Exactly solvable pieces for the SU(3) Heisenberg model on the doubled tungsten carbide net, J = (1, 1/3)

SU(3) spins, each with three colours, sit on the infinite doubled tungsten carbide net (two copies, or layers, joined site by site). Its 3D cell has four sites (A1 to A4), and A3(−1,0,0) is A3 shifted by (−1,0,0) cells. Each cell's 14 bonds form two symmetry classes:
class 1, J₁ = 1: A1–A3, A1–A3(−1,0,0), A1–A3(0,1,0), A1–A3(0,0,1), A1–A3(−1,0,1), A1–A3(0,1,1), A2–A4, A2–A4(−1,0,0), A2–A4(0,1,0), A2–A4(0,0,1), A2–A4(−1,0,1), A2–A4(0,1,1) (in a layer, making separate nets)
class 2, J₂ = 1/3: A1–A2, A3–A4 (rungs, making dimers)
H = Σ J Pᵢⱼ counts each bond once, and Pᵢⱼ swaps two sites' colours. Bound the ground-state energy per site, e.

Decimal bounds are rounded outwards (lower ones down, upper ones up). Gaps and percentages come from the printed numbers.

Let pₖ be the mean of ⟨P⟩ over class k. The classes have 3 and 1/2 bonds per site, so e = 3p₁ + (1/6)p₂. An operator inequality on a small piece, averaged over its symmetry copies, constrains p₁ and p₂ in any state. Minimizing e under such constraints gives a lower bound. A piece's sites are numbered as listed. The sum C of all swaps within a set equals Σ (column − row) over the boxes of its Young diagram, which has at most three rows, and subsets' diagrams combine by the Littlewood–Richardson rule. Diagrams are given by row lengths, in the order of the C terms.

Single bonds allow −1 ≤ p₁, p₂ ≤ 1, so e ≥ −19/6, with the optimum p = (−1, −1).

Stars.
(a) On the six-arm star {A1, A3, A3(−1,0,0), A3(0,1,0), A3(0,0,1), A3(−1,0,1), A3(0,1,1)}, P₁₂+P₁₃+P₁₄+P₁₅+P₁₆+P₁₇ = C(1…7) − C(2…7) has minimum −2, at [3,3,1] [3,3] (C = 1, 3), [4,2,1] [4,2] (C = 3, 5) and [5,1,1] [5,1] (C = 7, 9), and next −1. Its six bonds of class 1 give 6p₁ ≥ −2, which the last optimum's −6 violates.
(b) On the seven-arm star {A1, A2, A3, A3(−1,0,0), A3(0,1,0), A3(0,0,1), A3(−1,0,1), A3(0,1,1)}, P₁₂+P₁₃+P₁₄+P₁₅+P₁₆+P₁₇+P₁₈ = C(1…8) − C(2…8) has minimum −2, at [4,3,1] [4,3] (C = 4, 6), [5,2,1] [5,2] (C = 7, 9) and [6,1,1] [6,1] (C = 12, 14), and next −1. Its bonds 1–3, 1–4, 1–5, 1–6, 1–7, 1–8 (class 1) and 1–2 (class 2) give 6p₁ + p₂ ≥ −2, which the last optimum's −7 violates.
By (a) and (b), e = (1/3)(6p₁) + (1/6)(6p₁ + p₂) ≥ −2/3 − 1/3 = −1, now at p = (−1/3, 0).

Complete multipartite pieces.
(c) On the square {A1, A4, A2, A3} (opposite corners first), P₁₃+P₁₄+P₂₃+P₂₄ = C(1…4) − C(3,4) − C(1,2) has minimum −2, at [2,1,1] [2] [1,1] (C = −2, 1, −1) and [2,2] [2] [2] (C = 0, 1, 1), up to swapping like groups of sites, and next 0, for example at [2,1,1] [1,1] [1,1] (C = −2, −1, −1). Its bonds 1–4, 2–3 (class 1) and 1–3, 2–4 (class 2) give 2p₁ + 2p₂ ≥ −2, which the last optimum's −2/3 satisfies.
They gain nothing, as p = (−1/3, 0) still satisfies both inequalities kept for these pieces. The other is 4p₁ ≥ −2, from equal weights on the square {A1, A1(1,0,0), A3, A3(0,0,1)} (opposite corners first).

Trial states give upper bounds.
A group of n sites, antisymmetrized in n colours, has P = −1 inside. Between groups of n and m sites with s colours in common, ⟨P⟩ = s/(nm).
Colour {A1, A3(0,1,0), A3(0,0,1)} with 1,2,3, {A2, A2(0,1,0), A4(0,1,0)} with 1,2,3, {A4, A2(0,−1,0), A4(0,−1,0)} with 1,2,3 and {A1(0,1,0), A3(0,2,0), A1(0,2,−1)} with 1,2,3, and repeat by (2,1,0), (1,2,0) and (0,0,1). Then p₁ = (8 × (−1) + 28 × 1/3)/36 = 1/27 and p₂ = 1/3, so e ≤ 1/6 < 0.1667.
Random colours have e = 19/18, and the trial state gains 8/9 on that.

Each row keeps the pieces above it, except in the last column. Gaps run from the exact fractions above to the 1/6 of the trial state, relative to that gain.
pieces added | inequalities kept for these pieces (the strongest for each left side) | e ≥ | gap | e ≥ from these and single bonds
single bonds | 4 | −3.1667 | 375% | −3.1667
stars | 5 | −1.0000 | 131% | −1.0000
complete multipartite pieces | 2 | −1.0000 | 131% | −1.5834
The last column also rests on:
  for complete multipartite pieces, e = (1/12)(2p₁ + 2p₂) + (17/24)(4p₁) ≥ −1/6 − 17/12 = −19/12
Of the inequalities kept in all rows together, three aren't printed above, as no bound in the table needs them.

So −1.0000 ≤ e ≤ 0.1667. The trial state leaves slack 20/9 in (a) and 23/9 in (b). Multiplied by 1/3 and 1/6, that is 63% and 37% of the gap of 7/6. With e ≤ 1/6, single bonds and the lettered inequalities force −0.334 ≤ p₁ ≤ 0.112.

Varying J₂ alone needs no new inequality. The bound is then a broken line:
J₂ | optimal p | e ≥
0 to 1 | (−1/3, 0) | −1
1 to 2 | (−1/5, −4/5) | −3/5 − (2/5)J₂